A donor in an oblate valley and a magnetic field

The masses along x, y and z are 1, 1 and 0.5. In effective atomic units H = ½(p_x + A_x)² + ½(p_y + A_y)² + p_z² − 1/r, with A = 0.025(−y, x, 0) for a field B = 0.05. Enclose E, the second level with L_z = m = −2 and odd parity under z → −z, in the 3D continuum.

Bounds are rounded outwards (lower ones down, upper ones up). Gaps and percentages come from the printed numbers.

Without the attraction the spectrum starts at E₀ = 0.025, the lowest Landau level.

Lowering every inverse mass to 1 and dropping the harmonic term leaves a Coulomb level with n = 5, so E ≥ −1/(2·1·5²) − 0.05 ≥ −0.07000.

To prove E ≥ ε, show that H − ε has at most one negative eigenvalue. For a share t of the kinetic energy, write H − ε = [t(p² + λ²)/2 − 1/r] + W. The bracket is diagonal in the Sturmians, which are Coulomb functions with the common exponent λ and ⟨1/r⟩ = 1. Its entries are tλn − 1, with n = radial nodes + ℓ + 1, so only the first few are negative. W is a sum of squares ‖Xψ‖². Projecting each Xψ on a few Sturmians can only lower it, and leaves a finite matrix (Bazley–Fox).

Take t = 1, λ = 0.13 and ε = −0.05846, so that W = 0.0003125(x² + y²) + 0.5p_z² + 0.00001. Drop the last term, which is positive. Let c₁ to c₈ be ψ's coefficients on (nℓ) = 4f, 5f, 6f, 6h, 7f, 7h, 8f, 8h. The bracket is nonnegative on all others, and on these it gives
  −0.48c₁² − 0.35c₂² − 0.22c₃² − 0.22c₄² − 0.09c₅² − 0.09c₆² + 0.04c₇² + 0.04c₈².
Projected on n ≤ 6, the term in x² + y² adds
  8.534(c₁ − (3√2/4)c₂ + (1/2)c₃ − (√5/5)c₄ − (√30/60)c₅ + (√15/30)c₆)²
  + 11.73(c₂ − √2 c₃ + (4√10/55)c₄ + (√15/5)c₅ − (√30/11)c₆ − 0.1557c₇ + 0.1693c₈)²
  + 6.096(c₃ − 1.351c₅ + (2√330/75)c₇)²
  + 6.983(c₄ − (41√3/90)c₆ + (√78/45)c₈)²
  + 1.878(c₅ − (2√11/11)c₇)²
  + 4.808(c₆ − (√26/13)c₈)².
The term in p_z² adds
  0.08577(c₁ + 0.3201c₂ − (12/127)c₃ − (42√5/127)c₄ − (√30/127)c₅ − (7√15/127)c₆)²
  + 0.08829(c₂ + (11√2/69)c₃ + 0.01833c₄ − (4√15/115)c₅ − 0.6668c₆)²
  + 0.05181(c₃ + (2√5/55)c₄ + (√30/10)c₅ + (4√15/55)c₆)²
  + 0.03545(c₄ + (√3/6)c₆)²
  + 0.03250(c₅)²
  + 0.03250(c₆)².
The sum has the diagonal 8.14, 21.1, 31.5, 9.17, 20.1, 12.2, 2.44, 1.38. Eliminating c₈ down to c₁ gives the pivots 1.38, 2.37, 0.898, 2.15, 1.84, 1.59, 0.945, −0.545. With only one negative pivot, E ≥ −0.05846.

Now every square is projected on n ≤ N + 1 and ℓ ≤ max ℓ + 1. The upper bound is Rayleigh–Ritz's on n ≤ N, with its own λ, and both are checked in interval arithmetic.
N | max ℓ | functions | λ | t | lower | upper | gap/binding | seconds, given λ
5 | 4 | 2 | 0.4 | 0.32 | −0.025 | 0.045 | 2.5 | 0.06
6 | 5 | 4 | 0.4 | 0.28 | −0.019 | 0.030 | 1.8 | 0.09
8 | 7 | 9 | 0.4 | 0.23 | −0.0107 | 0.012 | 0.82 | 0.06
10 | 9 | 16 | 0.4 | 0.192 | −0.0050 | 0.0037 | 0.32 | 0.06
13 | 12 | 30 | 0.4 | 0.18 | −0.00343 | 0.0002 | 0.13 | 0.07
17 | 16 | 56 | 0.4 | 0.17 | −0.00272 | −0.00197 | 0.027 | 0.07
23 | 20 | 108 | 0.5 | 0.13 | −0.002578 | −0.00243 | 0.0054 | 0.1
31 | 24 | 198 | 0.6 | 0.1 | −0.0025565 | −0.002531 | 9.3e-4 | 0.2
43 | 30 | 378 | 0.8 | 0.069 | −0.00255317 | −0.0025513 | 6.8e-5 | 0.4
58 | 38 | 684 | 1 | 0.047 | −0.002552979 | −0.002552923 | 2.0e-6 | 1
The binding energy obeys 0.027552923 ≤ E₀ − E ≤ 0.027552979, and relative gaps use its lower end. The earlier lower bounds fall short of the best upper one by 245% (heaviest mass) and 203% (the worked projection).

At N = 31 and ε = −0.0025565, W = 0.45|p_x − ip_y − 0.025i(x − iy)|² + 0.00003125(x² + y²) + 0.95p_z² + 0.0020565. Without the term in |p_x − ip_y − 0.025i(x − iy)|², the bound is −0.035; without x² + y², the bound is −0.0062; without p_z², the bound is −0.056.

Keeping only the lowest angular momenta, at N = 31 and the same λ, with t searched afresh:
max ℓ | its weight in ψ at N = 58 (uncertified) | lower | upper
3 | 0.2078 | −0.029 | 0.034
5 | 0.2566 | −0.019 | 0.017
7 | 0.2553 | −0.0108 | 0.008
9 | 0.1538 | −0.0057 | 0.0028
11 | 0.0739 | −0.00320 | 0.0001

The best Ritz function's moments (uncertified) are ⟨1/r⟩ ≈ 0.0447, ⟨x² + y²⟩ ≈ 112, ⟨z²⟩ ≈ 725, ⟨p_x² + p_y²⟩ ≈ 0.0837 and ⟨p_z²⟩ ≈ 0.0154.

Other levels, bounded the same way:
sector | level | lower | upper | level − E ≥ | ≤
m = 0, even in z | 1 | −0.390049 | −0.390038 | −0.387497 | −0.387485
m = 0, odd in z | 1 | −0.075016 | −0.075014 | −0.072464 | −0.072461
m = −1, even in z | 1 | −0.124026 | −0.124021 | −0.121474 | −0.121468
m = −2, odd in z | 1 | −0.031318 | −0.031316 | −0.028766 | −0.028763

Varying B:
B | E₀ | binding at least | at most
0.015 | 0.0075 | 0.022817 | 0.022818
0.035 | 0.0175 | 0.025799 | 0.025801
0.05 | 0.025 | 0.027552 | 0.027553
0.07 | 0.035 | 0.029351 | 0.029364